Rydberg blockade on a three-armed dendrimer, at detuning Δ = 3

Among 10 atoms, the blockaded pairs are 1–2, 1–3, 1–4, 2–5, 2–6, 3–7, 3–8, 4–9, 4–10. No such pair may be doubly excited. In units of half the Rabi frequency, H = −Σ σˣᵢ − Δk on the allowed configurations, where k counts excited atoms and Δ = 3. Bound the lowest energy E₀.

Bounds, including those on Hψ/ψ, ⟨k⟩ and the cliques' levels, are rounded outwards (lower ones down, upper ones up). Widths come from the printed bounds.

Keeping the blockade only inside the cliques {1}, {2,5}, {3,7}, {4,9}, {6}, {8}, {10} enlarges the space, which can only lower the energy. Each clique is then a superatom whose drive grows as √size, with lowest level −(3 + √(9 + 4×2))/2 > −3.562 and −(3 + √(9 + 4×1))/2 > −3.303, so E₀ ≥ −3×3.562 − 4×3.303 = −23.898.

Off-diagonal elements are ≤ 0, so E₀ ≥ min Hψ/ψ for any ψ > 0 (Barta). The N(k) configurations with k excitations leave at most F(k) atoms free to be excited. Take ψ = 2.39ᵏ. Then Hψ/ψ (last column) is lowest for an excited set that leaves the most free:
k | N | such a set | its free atoms | F | −k/2.39 − 3k − 2.39F ≥
0 | 1 | {} | {1…10} | 10 | −23.9
1 | 10 | {5} | {1,3,4,6…10} | 8 | −22.54
2 | 36 | {5,6} | {1,3,4,7,8,9,10} | 7 | −23.57
3 | 60 | {5,6,7} | {1,4,8,9,10} | 5 | −22.21
4 | 50 | {5,6,7,8} | {1,4,9,10} | 4 | −23.24
5 | 24 | {1,5,6,7,8} | {9,10} | 2 | −21.88
6 | 7 | {1,5…9} | {10} | 1 | −22.91
7 | 1 | {1,5…10} | {} | 0 | −23.93
So this ψ gives E₀ ≥ −23.93. From above, ψ = 3.6ᵏ weights the rows by N×12.96ᵏ, mostly k = 4 (1.3%), k = 5 (8.4%), k = 6 (31.6%) and k = 7 (58.5%). The unrounded weights give ⟨k⟩ ≥ 6.470, so E₀ ≤ −(3 + 2/3.6)⟨k⟩ ≤ −23.00.

Now let ψ be any function of k. Barta gives E₀ ≥ −23.18 if every ratio r(k) = ψ(k+1)/ψ(k) has F(k)r(k) ≤ 23.18 − 3k − k/r(k−1). Rounding each down:
  r(0) = 23.18/10 → 2.318
  r(1) = (23.18 − 3 − 1/2.318)/8 → 2.468
  r(2) = (23.18 − 6 − 2/2.468)/7 → 2.338
  r(3) = (23.18 − 9 − 3/2.338)/5 → 2.579
  r(4) = (23.18 − 12 − 4/2.579)/4 → 2.407
  r(5) = (23.18 − 15 − 5/2.407)/2 → 3.051
  r(6) = (23.18 − 18 − 6/3.051)/1 → 3.213
and finally 23.18 − 21 − 7/3.213 ≈ 0.0014 ≥ 0. This is a tridiagonal eigenproblem with squared off-diagonals (k+1)F(k) = 10, 16, 21, 20, 20, 12, 7. Rayleigh's upper bound replaces F(k) by its mean (k+1)N(k+1)/N(k), giving 10, 2²×36/10 ≈ 14.4, 3²×60/36 ≈ 15.0, 4²×50/60 ≈ 13.3, 5²×24/50 ≈ 12.0, 6²×7/24 ≈ 10.5, 7²×1/7 ≈ 7.00.

Or each excited atom brings its own factor:
atoms | neighbours | factor | true occupation ≈
5…10 | 5: {2} | 3.22 | 0.92
1 | 1: {2,3,4} | 3.22 | 0.92
2, 3, 4 | 2: {1,5,6} | 0.21 | <0.0001
Of the 189 configurations, none is worse than the first of these three:
  {2,3,4} excited, none free: −9 − 3/0.21 ≥ −23.286
  {1,5…10} excited, none free: −21 − 7/3.22 ≥ −23.174
  none excited, all free: −7×3.22 − 3×0.21 ≥ −23.170
So E₀ ≥ −23.286, against −23.93 with one factor.

Barta's and Rayleigh's bounds, each optimized separately, with parameters counted after symmetry and widths relative to the 2.11969 that driving provably gains below −21:
  ψ(k), from the two tridiagonal eigenvalues (7 parameters): [−23.1791, −23.0149], 7.7%
  a factor per excited atom (3 parameters): [−23.1741, −23.1196], 2.6%
  × a function of k (9 parameters): [−23.1230, −23.1196], 0.16%
  × a factor per free atom (11 parameters): [−23.12000, −23.11969], 0.015%
  × second-neighbour pair factors (14 parameters): [−23.119698, −23.119690], <0.001%
  eigenvector (all 189 configurations): [−23.119691, −23.119690]

Eigenvectors also give E₀ ≥ −21.5267 at Δ = 2.75 and −24.7315 at 3.25. By concavity in Δ, the ground state's ⟨k⟩ lies between 4(23.11969 − 21.5267) = 6.37196 and 4(24.7315 − 23.11969) = 6.44724. So a measurement finds the one maximum independent set with probability ≥ ⟨k⟩ − 6 ≥ 0.37196 (numerically 0.54).